Raising a 2-RDM bound without knowing the answer: 7 electrons in 9 orbitals of TiNF⁻

TiNF⁻, linear at the metal. It lies along z. Bond lengths in Å: Ti–N 1.62. We keep 7 electrons in 9 localized ROHF/def2-SVP orbitals of the doublet, and freeze the other 32. Filled in the mean field: 1 = σ(Ti–N), 2 = πx(Ti–N), 3 = πy(Ti–N). Half filled: 4 = dxy(Ti). Empty: 5 = dx²−y²(Ti), 6 = s(Ti), 7 = σ*(Ti–N), 8 = πx*(Ti–N), 9 = πy*(Ti–N).

H = Σ h_pq E_pq + ½ Σ (pq|rs)(E_pq E_rs − δ_qr E_ps), where E_pq = a_p†a_q + b_p†b_q, and a and b annihilate up and down electrons. Our bounds are for this finite model, defined by these rounded integrals, with h_pq = h_qp, (pq|rs) = (qp|rs) = (rs|pq) and all others zero. Repulsion integrals under 6 were replaced by their mean field. All energies are in millihartree.
h11 = −2780, h22 = −2761, h33 = −2761, h44 = −2235, h55 = −2227, h66 = −1559, h77 = −2384, h88 = −2313, h99 = −2313, h16 = −323, h17 = 349, h28 = 152, h39 = 152, h67 = −79
(11|11) = 496, (11|22) = 453, (11|33) = 453, (11|44) = 392, (11|55) = 390, (11|66) = 310, (11|77) = 465, (11|88) = 438, (11|99) = 438, (22|22) = 522, (22|33) = 476, (22|44) = 332, (22|55) = 331, (22|66) = 283, (22|77) = 421, (22|88) = 401, (22|99) = 382, (33|33) = 522, (33|44) = 332, (33|55) = 331, (33|66) = 283, (33|77) = 421, (33|88) = 382, (33|99) = 401, (44|44) = 645, (44|55) = 613, (44|66) = 372, (44|77) = 461, (44|88) = 554, (44|99) = 554, (55|55) = 635, (55|66) = 370, (55|77) = 459, (55|88) = 549, (55|99) = 549, (66|66) = 294, (66|77) = 336, (66|88) = 368, (66|99) = 368, (77|77) = 486, (77|88) = 484, (77|99) = 484, (88|88) = 577, (88|99) = 537, (99|99) = 577
(12|12) = 21, (13|13) = 21, (14|14) = 8, (15|15) = 8, (16|16) = 35, (17|17) = 138, (18|18) = 9, (19|19) = 9, (23|23) = 23, (26|26) = 10, (27|27) = 15, (28|28) = 87, (29|29) = 7, (36|36) = 10, (37|37) = 15, (38|38) = 7, (39|39) = 87, (45|45) = 13, (46|46) = 10, (47|47) = 17, (48|48) = 21, (49|49) = 21, (56|56) = 10, (57|57) = 18, (58|58) = 21, (59|59) = 21, (67|67) = 45, (68|68) = 11, (69|69) = 11, (78|78) = 13, (79|79) = 13, (89|89) = 20
(11|16) = 64, (11|17) = −68, (11|28) = −24, (11|39) = −24, (11|67) = 61, (22|16) = 41, (22|17) = −103, (22|28) = −78, (22|39) = −65, (22|67) = 28, (33|16) = 41, (33|17) = −103, (33|28) = −65, (33|39) = −78, (33|67) = 28, (44|16) = 95, (44|17) = 108, (44|28) = 101, (44|39) = 101, (44|67) = 98, (55|16) = 94, (55|17) = 107, (55|28) = 99, (55|39) = 99, (55|67) = 96, (66|16) = 48, (66|17) = 35, (66|28) = 32, (66|39) = 32, (66|67) = 50, (77|16) = 78, (77|17) = −8, (77|28) = 10, (77|39) = 10, (77|67) = 76, (88|16) = 95, (88|17) = 59, (88|28) = 64, (88|39) = 57, (88|57) = −8, (88|67) = 98, (99|16) = 95, (99|17) = 59, (99|28) = 57, (99|39) = 64, (99|57) = 8, (99|67) = 98
(12|27) = −14, (12|68) = 6, (12|78) = 9, (13|37) = −14, (13|69) = 6, (13|79) = 9, (14|47) = 11, (15|57) = 11, (16|17) = 27, (16|28) = 23, (16|39) = 23, (16|67) = 30, (17|28) = 91, (17|39) = 91, (17|67) = 37, (18|27) = 6, (19|37) = 6, (23|29) = −6, (23|38) = −6, (23|89) = 10, (24|48) = 8, (25|58) = 8, (28|39) = 72, (28|67) = 29, (29|38) = 7, (34|49) = 8, (35|59) = 8, (39|67) = 29, (47|89) = −8, (48|59) = −9, (49|58) = 9

We want a good lower bound on the energy E of the lowest doublet, and will compare with a trial state only at the end. The variational 2-RDM (two-electron reduced density matrix) lower bound, or bootstrap, is a semidefinite program. Its unknowns are the one- and two-body moments (expectation values), and it minimizes ⟨H⟩ under conditions that the true state meets. The moments that it finds, the minimizer, need not be those of any state. They can be taken real, and averaged over spin rotations and the changes of orbitals' signs that leave H unchanged. For an open shell, averaging over rotations makes the program smaller but the bound weaker. We start with the sum rules ⟨N⟩ = 7, ⟨E_pq N⟩ = 7⟨E_pq⟩ and ⟨S²⟩ = ¾, and with ⟨O†O⟩ ≥ 0 for every O that removes two electrons (the P condition), adds two (Q) or moves one (G). At each step we try further conditions, going on to larger ones, up to a limit, if none gains much. We shortlist them by their results, and from that list keep the cheapest that gains at least half as much as the best.

For orbital 1, say, α1 = a1†a1, β1 = b1†b1, α1′ = 1 − α1, n1 = E11, m1 = 2 − n1, q1 = n1 − 1, S1 is its spin, and z1, s1 and d1 project on zero, single and double occupation. Numbers are computed in floating point unless they are called proved. Proved bounds are rounded outwards. Unproved energies and gains can be off by 1 in their last digit, as we round them so that they add up. Working uses the printed numbers, an expectation value given without working uses the unrounded moments, and a 0 may be a small number rounded.

Step 1. P, Q and G give −9914.085. We show a few of the moments, rounded, in units of 10⁻⁴.
moment | meaning | minimizer
n7 | electrons in σ*(Ti–N) | 1504
m1 | holes in σ(Ti–N) | 1014
q5 | excess electrons in dx²−y²(Ti) | −913
m1n7 | holes in σ(Ti–N) times electrons in σ*(Ti–N) | 1660
m2n8 | holes in πx(Ti–N) times electrons in πx*(Ti–N) | 1005
m3n9 | holes in πy(Ti–N) times electrons in πy*(Ti–N) | 1005
S2·S8 | spin correlation of πx(Ti–N) and πx*(Ti–N) | −311
S3·S9 | spin correlation of πy(Ti–N) and πy*(Ti–N) | −311
S1·S7 | spin correlation of σ(Ti–N) and σ*(Ti–N) | −216
E71E82 | electrons from σ(Ti–N) to σ*(Ti–N) and from πx(Ti–N) to πx*(Ti–N) | −2908
E71E93 | electrons from σ(Ti–N) to σ*(Ti–N) and from πy(Ti–N) to πy*(Ti–N) | −2908
E71² | a pair from σ(Ti–N) to σ*(Ti–N) | −2705

Erdahl's T1 condition is ⟨O†O + OO†⟩ ≥ 0 for any sum O of products of three annihilators. The three-body terms cancel. T2 is like T1, but for products of a creator followed by two annihilators. The negative eigenvalues of the whole T1 matrix, over spin orbitals, add up to −2700 in those units, with most weight on products of the orbitals 236 (8%), 157 (8%), 126 (4%) and 136 (4%). Those of T2 add up to −11900, led by 8†28 (2%), 9†39 (2%), 1†17 (2%) and 7†28 (2%).

To find the numbered tests, we scan thousands of simple inequalities at the minimizer, and pick a few that it breaks, favouring short ones with a large estimated gain.

(1) While s(Ti) holds one electron, the other orbitals have spin 0 or 1, to make ½ in all. Then S6·S = ½(S² + S6² − (S − S6)²) is ¾ or −¼. So S6·S ≤ ¾ s6.
⟨S6·S⟩ = ⟨¾ s6 + S1·S6 + S2·S6 + S3·S6 + S4·S6 + S5·S6 + S6·S7 + S6·S8 + S6·S9⟩ = ¾(330) + 8 + 85 + 85 + 0 + (−21) + (−4) + (−27) + (−27) = 346.5
⟨¾ s6 − S6·S⟩ = ¾(330) − 346.5 = −99, which is impossible.

(2) An odd number of electrons in πx(Ti–N), πx*(Ti–N) and πy*(Ti–N) leaves a net spin. With Y = m2 + 2 m3 − n8 − n9 − 1 and T = S2 + S8 + S9, Y + 2Tz is odd, so its square is at least 1, and averaging over rotations gives 3Y² + 4T² ≥ 3.
⟨Y²⟩ = ⟨1 − m2 + 3 n8 + 3 n9 + 2 z2 + 8 z3 + 2 d8 + 2 d9 + 4 m2m3 − 2 m2n8 − 2 m2n9 − 4 m3n8 − 4 m3n9 + 2 n8n9⟩ = 10000 − 812 + 3(714) + 3(714) + 2(135) + 8(135) + 2(122) + 2(122) + 4(169) − 2(1005) − 2(171) − 4(171) − 4(1005) + 2(169) = 9268
⟨T²⟩ = ⟨¾ s2 + ¾ s8 + ¾ s9 + 2 S2·S8 + 2 S2·S9 + 2 S8·S9⟩ = ¾(543) + ¾(469) + ¾(469) + 2(−311) + 2(31) + 2(−46) ≈ 459
⟨3Y² + 4T² − 3⟩ = 3(9268) + 4(459) − 30000 = −360, which is impossible.

(3) X = m2 + m3 − n8 − n9, or 4 less the electrons in πx(Ti–N), πy(Ti–N), πx*(Ti–N) and πy*(Ti–N), takes integer values, so X² ≥ X.
⟨X⟩ = ⟨m2 + m3 − n8 − n9⟩ = 812 + 812 − 714 − 714 = 196
⟨X²⟩ = ⟨m2 + m3 + n8 + n9 + 2 z2 + 2 z3 + 2 d8 + 2 d9 + 2 m2m3 − 2 m2n8 − 2 m2n9 − 2 m3n8 − 2 m3n9 + 2 n8n9⟩ = 812 + 812 + 714 + 714 + 2(135) + 2(135) + 2(122) + 2(122) + 2(169) − 2(1005) − 2(171) − 2(171) − 2(1005) + 2(169) = 52
⟨½X(X − 1)⟩ = ½(52) − ½(196) = −72, which is impossible.

T2′ extends T2 by letting each of its two squares add its own single annihilators, on any of the same orbitals, to O. Braces limit O to some orbitals. Three sets in braces give the orbitals for each of O's three factors. Doublet or quartet limits O to that spin. We can ask that a few orbitals have a positive reduced density matrix, with only the electron numbers and spins that the other orbitals can complete. Its higher moments are new unknowns, shared with any other condition on those orbitals.
A condition's cost is its number of Lagrange multipliers: one for an equation or inequality, and r(r + 1)/2 for each spin block with r rows, which makes 10044 for P, Q and G. Its least eigenvalue is that of its matrix at the current minimizer, in the moments' units, with a row for each distinct product of operators. Its gain is the rise in the bound when we add it and solve again. A density matrix has a row for each allowed state. Higher moments are chosen to make the least eigenvalue as large as possible, even where kept conditions share them.
To search for good orbitals for a type of condition, we estimate the gains of many choices, solve with up to three of the most promising, and list the best. Other candidates may just take the orbitals of a numbered test. In all we solve with 16 conditions, and list 11.
condition | cost | least eigenvalue | gain
(3) alone | 1 | – | 0.139
(1) alone | 1 | – | 0.286
(2) alone | 1 | – | 0.026
(1) for every choice of orbitals | 9 | – | 0.286
density matrix of {1,6,7} | 105 | −5.6 | 1.129
T2 on {6,7}†{2,3}{8,9} | 172 | −88 | 0.466
doublet T1 on {8,9}{2,3,6}{2,3,7} | 406 | −44 | 0.347
density matrices of all pairs | 540 | −16 | 0.291
T2′ on {1,6,7} | 606 | −58 | 0.805
density matrix of {2,3,8,9} | 944 | −0.44 | 0.528
quartet T2 on {1,3,6,7,9} | 1275 | −54 | 0.628
We keep the density matrix of {1,6,7}, and the bound rises to −9912.956.

Step 2. From here on we mostly pick moments that have changed a lot, or that a test below depends on.
moment | meaning | last minimizer | minimizer
d6 | s(Ti) doubly occupied | 93 | 36
n8 | electrons in πx*(Ti–N) | 714 | 708
m2n6 | holes in πx(Ti–N) times electrons in s(Ti) | 414 | 365
S5·S7 | spin correlation of dx²−y²(Ti) and σ*(Ti–N) | −129 | −102
E82E17 | electrons from πx(Ti–N) to πx*(Ti–N) and from σ*(Ti–N) to σ(Ti–N) | 959 | 934

The negative eigenvalues of T1 add up to −2243, led by 236 (8%), 157 (7%), 267 (4%) and 367 (4%). Those of T2 add up to −10364, led by 8†28 (3%), 9†39 (3%), 8†67 (2%) and 9†67 (2%).

(4) This tests the amplitude for moving an electron from s(Ti) to σ*(Ti–N) with the T2 operators u = E62a8, v = E72a8 and w = E68a2, writing (u,v) for ⟨u†v + vu†⟩.
(u,u) = ⟨n8 + ½ m2n6 − ½ m2n8 − ½ n6n8 − 2 S2·S6⟩ = 708 + ½(365) − ½(981) − ½(364) − 2(80) = 58
(v,v) = ⟨n8 + ½ m2n7 − ½ m2n8 − ½ n7n8 − 2 S2·S7⟩ = 708 + ½(566) − ½(981) − ½(536) − 2(104) = 24.5
(w,w) = ⟨n8 + ½ m2n6 − ½ m2n8 − ½ n6n8 − 2 S6·S8⟩ = 708 + ½(365) − ½(981) − ½(364) − 2(−33) = 284
(u,v) = ⟨−½ E76n8 + E72E26⟩ = −½(−288) + (−5) = 139
(u,w) = ⟨−½ n8 − ¼ m2n6 + ¼ m2n8 + ¼ n6n8 + S2·S6 − S2·S8 + S6·S8⟩ = −½(708) − ¼(365) + ¼(981) + ¼(364) + 80 − (−317) + (−33) = 255
(v,w) = ⟨−½ E72E26 − ½ E86E78⟩ = −½(−5) − ½(48) = −21.5
For O = 2u − 2v − w, (O,O) = 4(58) + 4(24.5) + 284 − 8(139) − 4(255) + 4(−21.5) = −1604, which is impossible.

(5) This tests the spins and occupations of πx(Ti–N), s(Ti) and πx*(Ti–N) with the T2 operators u = a6†a2a8, v = b6†b2a8 and w = b6†a2b8.
(u,u) = ⟨α2α6′α8 + α2′α6α8′⟩ = ⟨½ n8 + ¼ m2n6 − ¼ m2n8 − ¼ n6n8 − ⅓ S2·S6 + ⅓ S2·S8 − ⅓ S6·S8⟩ = ½(708) + ¼(365) − ¼(981) − ¼(364) − ⅓(80) + ⅓(−317) − ⅓(−33) ≈ −12.3, which is already impossible
(v,v) = ⟨β2β6′α8 + β2′β6α8′⟩ = ⟨½ n8 + ¼ m2n6 − ¼ m2n8 − ¼ n6n8 − ⅓ S2·S6 − ⅓ S2·S8 + ⅓ S6·S8⟩ = ½(708) + ¼(365) − ¼(981) − ¼(364) − ⅓(80) − ⅓(−317) + ⅓(−33) = 177
(w,w) = ⟨α2β6′β8 + α2′β6β8′⟩ = ⟨½ n8 + ¼ m2n6 − ¼ m2n8 − ¼ n6n8 + ⅓ S2·S6 − ⅓ S2·S8 − ⅓ S6·S8⟩ = ½(708) + ¼(365) − ¼(981) − ¼(364) + ⅓(80) − ⅓(−317) − ⅓(−33) ≈ 252
(u,v) = ⟨a2†b6†b2a6⟩ = ⟨−⅔ S2·S6⟩ = −⅔(80) ≈ −53
(u,w) = ⟨a6†b8†b6a8⟩ = ⟨−⅔ S6·S8⟩ = −⅔(−33) = 22
(v,w) = ⟨−a2†b8†b2a8⟩ = ⟨⅔ S2·S8⟩ = ⅔(−317) ≈ −211
For O = 3u + 2v + w, (O,O) = 9(−12.3) + 4(177) + 252 + 12(−53) + 6(22) + 4(−211) ≈ −499, which is impossible.

We solve with 13 conditions, and list 9.
condition | cost | least eigenvalue | gain
(4) with any coefficients | 6 | −187 | 0.128
density matrix of {2,6,8} | 105 | −3.0 | 0.128
T2 on {6,7}†{2,3}{8,9} | 172 | −76 | 0.367
T2 on {2,6,8} | 423 | −43 | 0.100
density matrices of all pairs | 540 | −2.4 | 0.041
density matrix of {2,6,7,8} | 944 | −1.8 | 0.505
quartet T2 on {1,3,5,6,7} | 1275 | −29 | 0.188
doublet T1 on {2,3,6}{7,8,9}{1,2,3,6,7} | 1830 | −44 | 0.704
quartet T2 on {2,3,5,6,8,9}†{1,6,7,9}{3,6,7,9} | 1830 | −22 | 0.100
We keep T2 on {6,7}†{2,3}{8,9}, and the bound rises to −9912.589.

Step 3.
moment | meaning | last minimizer | minimizer
n8 | electrons in πx*(Ti–N) | 708 | 692
S1·S2 | spin correlation of σ(Ti–N) and πx(Ti–N) | −54 | −63
S1·S5 | spin correlation of σ(Ti–N) and dx²−y²(Ti) | 11 | 73
S5·S7 | spin correlation of dx²−y²(Ti) and σ*(Ti–N) | −102 | −25
E71 | an electron from σ(Ti–N) to σ*(Ti–N) | −884 | −898

The negative eigenvalues of T1 add up to −1824, led by 157 (13%), 236 (6%), 158 (5%) and 159 (5%). Those of T2 add up to −9291, led by 8†28 (3%), 9†39 (3%), 8†67 (2%) and 9†67 (2%).

(6) An odd number of electrons in σ(Ti–N), πx(Ti–N) and πx*(Ti–N) leaves a net spin. With Y = m1 + m2 − n8 − 1 and T = S1 + S2 + S8, Y + 2Tz is odd, so 3Y² + 4T² ≥ 3.
⟨Y²⟩ = ⟨1 − m1 − m2 + 3 n8 + 2 z1 + 2 z2 + 2 d8 + 2 m1m2 − 2 m1n8 − 2 m2n8⟩ = 10000 − 991 − 790 + 3(692) + 2(250) + 2(131) + 2(116) + 2(277) − 2(287) − 2(955) = 9359
⟨T²⟩ = ⟨¾ s1 + ¾ s2 + ¾ s8 + 2 S1·S2 + 2 S1·S8 + 2 S2·S8⟩ = ¾(492) + ¾(527) + ¾(461) + 2(−63) + 2(42) + 2(−309) = 450
⟨3Y² + 4T² − 3⟩ = 3(9359) + 4(450) − 30000 = −123, which is impossible.

(7) X = m2 − n8, or 2 less the electrons in πx(Ti–N) and πx*(Ti–N), takes integer values, so X² ≥ X.
⟨X⟩ = ⟨m2 − n8⟩ = 790 − 692 = 98
⟨X²⟩ = ⟨m2 + n8 + 2 z2 + 2 d8 − 2 m2n8⟩ = 790 + 692 + 2(131) + 2(116) − 2(955) = 66
⟨½X(X − 1)⟩ = ½(66) − ½(98) = −16, which is impossible.

We solve with 10 conditions, and list 7.
condition | cost | least eigenvalue | gain
(7) alone | 1 | – | 0.010
(7) for every choice of orbitals | 36 | – | 0.023
(6) for every choice of orbitals | 84 | – | 0.027
density matrix of {1,2,8} | 105 | −1.3 | 0.085
doublet T1 on {8,9}{1,2,3,7}{1,2,3,7} | 528 | −19 | 0.167
density matrix of {1,5,6,7} | 944 | −3.1 | 0.798
quartet T2 on {1,3,6,7,9} | 1275 | −29 | 0.282
We keep the density matrix of {1,5,6,7}, and the bound rises to −9911.791.

Step 4.
moment | meaning | last minimizer | minimizer
n4 | electrons in dxy(Ti) | 116 | 7008
q5 | excess electrons in dx²−y²(Ti) | −697 | −7606
m2n9 | holes in πx(Ti–N) times electrons in πy*(Ti–N) | 177 | 183
E76 | an electron from s(Ti) to σ*(Ti–N) | −423 | −430
E13E97 | electrons from πy(Ti–N) to σ(Ti–N) and from σ*(Ti–N) to πy*(Ti–N) | −687 | −693

The negative eigenvalues of T1 add up to −1620, led by 147 (10%), 236 (7%), 267 (5%) and 367 (5%). Those of T2 add up to −8412, led by 8†28 (3%), 9†39 (3%), 8†67 (2%) and 9†67 (2%).

(8) An odd number of electrons in πx(Ti–N), πy(Ti–N) and πy*(Ti–N) leaves a net spin. With Y = m2 + m3 − n9 − 1 and T = S2 + S3 + S9, Y + 2Tz is odd, so 3Y² + 4T² ≥ 3.
⟨Y²⟩ = ⟨1 − m2 − m3 + 3 n9 + 2 z2 + 2 z3 + 2 d9 + 2 m2m3 − 2 m2n9 − 2 m3n9⟩ = 9357
⟨T²⟩ = ⟨¾ s2 + ¾ s3 + ¾ s9 + 2 S2·S3 + 2 S2·S9 + 2 S3·S9⟩ = 460
⟨3Y² + 4T² − 3⟩ = 3(9357) + 4(460) − 30000 = −89, which is impossible.

(9) This tests the amplitude for moving two electrons from πy(Ti–N) and σ*(Ti–N) to σ(Ti–N) and πy*(Ti–N) with the T2 operators u = E97a6, v = E31a6, w = E91a6 and x = E37a6.
(u,u) = ⟨n9 + ½ n6n7 − ½ n6n9 − ½ n7n9 − 2 S7·S9⟩ = 541
(v,v) = ⟨m1 − ½ m1m3 − ½ m1n6 + ½ m3n6 − 2 S1·S3⟩ = 1045
(w,w) = ⟨n6 − ½ m1n6 + ½ m1n9 − ½ n6n9 − 2 S1·S9⟩ = 163
(x,x) = ⟨2 − m3 − n6 − n7 + ½ m3n6 + ½ m3n7 + ½ n6n7 − 2 S3·S7⟩ = 17841
(u,v) = ⟨E13E97⟩ = −693
(u,w) = ⟨½ E71n6 + E91E79⟩ = 35
(u,x) = ⟨E93 − ½ E93n6 + E73E97⟩ = 1015
(v,w) = ⟨−½ E93n6 + E91E13⟩ = −7
(v,x) = ⟨−E71 + ½ E71n6 + E73E31⟩ = 735
(w,x) = ⟨E91E73⟩ = 864
For O = 11u + 8v + 3w − x, (O,O) = 121(541) + 64(1045) + 9(163) + 17841 + 176(−693) + 66(35) − 22(1015) + 48(−7) − 16(735) − 6(864) = −7619, which is impossible.

We solve with 17 conditions, and list 12.
condition | cost | least eigenvalue | gain
(9) alone | 1 | – | 0.119
(8) alone | 1 | – | 0.008
T2 on {3,9}†{6}{1,7} | 46 | −21 | 0.157
density matrix of {2,3,9} | 105 | −0.56 | 0.013
density matrices of all pairs | 540 | −1.4 | 0.009
density matrices of {1,3,7,9} and {1,4,6,7} | 1888 | −2.7 | 1.118
doublet T1 on {1,2,3,7}{1,2,3,7}{2,3,4,7,8,9} | 2346 | −80 | 0.358
quartet T2 on {1,6,7,8,9}†{1,3,6,8,9}{2,3,6,8,9} | 2850 | −18 | 0.105
T2′ on {1,4,6,7} | 2928 | −97 | 0.339
doublet T1 on {1,3,6,8}{1,2,3,6,7,9}{1,2,3,6,7,9} | 4851 | −64 | 1.051
T1 on {1,2,3,6,7,8,9} | 6958 | −68 | 1.449
T2′ on {6,7,8,9}†{1,2,3}{6,7,8,9} | 7281 | −32 | 0.344
We keep the density matrices of {1,3,7,9} and {1,4,6,7}, and the bound rises to −9910.673.

Step 5.
moment | meaning | last minimizer | minimizer
n4 | electrons in dxy(Ti) | 7008 | 2065
s5 | dx²−y²(Ti) singly occupied | 2385 | 7222
m2n8 | holes in πx(Ti–N) times electrons in πx*(Ti–N) | 953 | 978
n7n8 | electrons in σ*(Ti–N) times electrons in πx*(Ti–N) | 526 | 564
E82 | an electron from πx(Ti–N) to πx*(Ti–N) | 935 | 1028

The negative eigenvalues of T1 add up to −1079, led by 236 (14%), 128 (9%), 126 (6%) and 136 (5%). Those of T2 add up to −6235, led by 8†28 (4%), 9†39 (3%), 9†36 (3%) and 7†28 (3%).

(10) This tests the amplitude for moving a pair from πx(Ti–N) to σ*(Ti–N) with the T2 operators u = a7†a2a8, v = b7†a2b8 and w = b2†b7a8.
(u,u) = ⟨α2α7′α8 + α2′α7α8′⟩ = ⟨½ n8 + ¼ m2n7 − ¼ m2n8 − ¼ n7n8 − ⅓ S2·S7 + ⅓ S2·S8 − ⅓ S7·S8⟩ = 18
(v,v) = ⟨α2β7′β8 + α2′β7β8′⟩ = ⟨½ n8 + ¼ m2n7 − ¼ m2n8 − ¼ n7n8 + ⅓ S2·S7 − ⅓ S2·S8 − ⅓ S7·S8⟩ = 280
(w,w) = ⟨β2′β7α8 + β2β7′α8′⟩ = ⟨1 − ½ m2 − ½ n7 − ½ n8 + ¼ m2n7 + ¼ m2n8 + ¼ n7n8 − ⅓ S2·S7 + ⅓ S2·S8 − ⅓ S7·S8⟩ = 8976
(u,v) = ⟨a7†b8†b7a8⟩ = ⟨−⅔ S7·S8⟩ = 62
(u,w) = ⟨a7†b7†b2a2⟩ = ⟨½ E72²⟩ = −408
(v,w) = 0
For O = 20u − 4v + w, (O,O) = 400(18) + 16(280) + 8976 − 160(62) + 40(−408) − 8(0) = −5584, which is impossible.

The stability condition is ⟨[O†, [H, O]]⟩ ≥ 0 for every combination O of the E_pq, which keeps N and S and so can't lower the energy.
We solve with 8 conditions, and list 6.
condition | cost | least eigenvalue | gain
(10) for every choice of orbitals | 504 | – | 0.039
density matrix of {1,2,7,8} | 944 | −0.89 | 0.514
T2′ on {1,2,7,8} | 2928 | −28 | 0.145
stability condition | 3321 | – | 0.000
T1 on {1,2,3,6,7,8,9} | 6958 | −56 | 1.023
quartet T2 on {1,2,5,6,7,8}†{1,3,6,7,8,9}{2,3,6,7,8,9} | 8001 | −36 | 0.324
We keep the density matrix of {1,2,7,8}, and the bound rises to −9910.159.

We stop here, at our limit of five steps.

How much is still missing? The bound has risen by 3.926, while the sum of T2's negative eigenvalues, in units of 10⁻³, has gone from −1190 to −508. But that sum can't see what T2 itself misses, so a small one doesn't mean a small gap. To know, we need an upper bound.
A configuration lists the number of electrons in each orbital. The upper bound comes from a trial state, here the lowest doublet eigenvector, at −9899.299. Its main configurations, with their weights rounded down, are 222010000 88.7%, 112010110 1.8%, 121010101 1.8%, 022010200 1.4%, 211010011 1.0%, 212010010 1.0%. So the gap was 14.786 and is now 10.860, with 27% of it closed.

These five additions cost 4053. Leaving out each addition in turn would lose 0.000, 0.243, 1.454, 1.176 and 0.514. So the density matrix of {1,6,7} could now be dropped. For comparison, P, Q and G would leave 11.748 with all of T1 at a cost of 32490, or 2.873 with all of T2′ at a cost of 332028.

For the member of the multiplet with Sz = S, which S₊ annihilates, instead of the average over rotations, P, Q and G alone would cost 29151 and leave an energy gap of 9.525.

For the conditions that we kept, the Lagrange multipliers write H as a constant plus terms with nonnegative expectation values (a sum-of-squares certificate, too long to print). Rounding them and the trial state, checking in exact arithmetic and rounding the result outwards proves −9910.159 ≤ E ≤ −9899.298.
Evaluating the certificate in the trial state shows where the remaining gap is, rounded so as to add up: 3.455 in P, 0.286 in Q, 5.725 in G, 0.007 in the density matrix of {1,6,7}, 0.174 in T2 on {6,7}†{2,3}{8,9}, 0.323 in the density matrix of {1,5,6,7}, 0.608 in the density matrices of {1,3,7,9} and {1,4,6,7} and 0.282 in the density matrix of {1,2,7,8}.